Rydberg blockade on an 8-site fragment of the body-centred cubic lattice, at detuning Δ = 0

Among 8 atoms, the blockaded pairs are 1–3, 1–4, 2–3, 2–4, 2–5, 2–6, 3–7, 4–7, 5–7, 5–8, 6–7, 6–8. No such pair may be doubly excited. In units of half the Rabi frequency, H = −Σ σˣᵢ − Δk on the allowed configurations, where k counts excited atoms and Δ = 0. Bound the lowest energy E₀.

Bounds, including those on Hψ/ψ, ⟨k⟩ and the cliques' levels, are rounded outwards (lower ones down, upper ones up). Widths come from the printed bounds.

Keeping the blockade only inside the cliques {1,3}, {2,5}, {4,7}, {6,8} enlarges the space, which can only lower the energy. Each clique is then a superatom whose drive grows as √size, with lowest level −√2 > −1.415, so E₀ ≥ −4×1.415 = −5.66.

Off-diagonal elements are ≤ 0, so E₀ ≥ min Hψ/ψ for any ψ > 0 (Barta). The N(k) configurations with k excitations leave at most F(k) atoms free to be excited. Take ψ = 0.71ᵏ. Then Hψ/ψ (last column) is lowest for an excited set that leaves the most free:
k | N | such a set | its free atoms | F | −k/0.71 − 0.71F ≥
0 | 1 | {} | {1…8} | 8 | −5.68
1 | 8 | {1} | {2,5,6,7,8} | 5 | −4.96
2 | 16 | {3,4} | {5,6,8} | 3 | −4.95
3 | 10 | {1,2,7} | {8} | 1 | −4.94
4 | 2 | {1,2,7,8} | {} | 0 | −5.64
So this ψ gives E₀ ≥ −5.68. From above, ψ = 0.65ᵏ weights the rows by N×0.4225ᵏ ≈ 1, 3.38, 2.86, 0.754, 0.0637. The unrounded weights give ⟨k⟩ ≥ 1.441, so E₀ ≤ −(2/0.65)⟨k⟩ ≤ −4.43.

Now let ψ be any function of k. Barta gives E₀ ≥ −5.04 if every ratio r(k) = ψ(k+1)/ψ(k) has F(k)r(k) ≤ 5.04 − k/r(k−1). Rounding each down:
  r(0) = 5.04/8 → 0.63
  r(1) = (5.04 − 1/0.63)/5 → 0.69
  r(2) = (5.04 − 2/0.69)/3 → 0.713
  r(3) = (5.04 − 3/0.713)/1 → 0.832
and finally 5.04 − 4/0.832 ≈ 0.23 ≥ 0. This is a tridiagonal eigenproblem with squared off-diagonals (k+1)F(k) = 8, 10, 9, 4. Rayleigh's upper bound replaces F(k) by its mean (k+1)N(k+1)/N(k), giving 8, 2²×16/8 ≈ 8.00, 3²×10/16 ≈ 5.63, 4²×2/10 ≈ 3.20.

Barta's and Rayleigh's bounds, each optimized separately, with parameters counted after symmetry and widths relative to the 4.5156 that driving provably gains:
  ψ(k), from the two tridiagonal eigenvalues (4 parameters): [−5.0310, −4.4743], 12%
  a factor per excited atom (3 parameters): [−5.6569, −4.4441], 27%
  × a function of k (6 parameters): [−5.0308, −4.4777], 12%
  × a factor per free atom (9 parameters): [−4.5877, −4.5113], 1.7%
  × second-neighbour pair factors (12 parameters): [−4.5672, −4.5131], 1.2%
  eigenvector (all 37 configurations): [−4.5157, −4.5156]

Elsewhere ψ(k) gives [−1.73, −1.66] at Δ = −4, [−9.99, −9.47] at Δ = 2 and [−80.21, −80.15] at Δ = 20. For large Δ the ends approach −4Δ − 4/Δ and −4Δ − 3.20/Δ.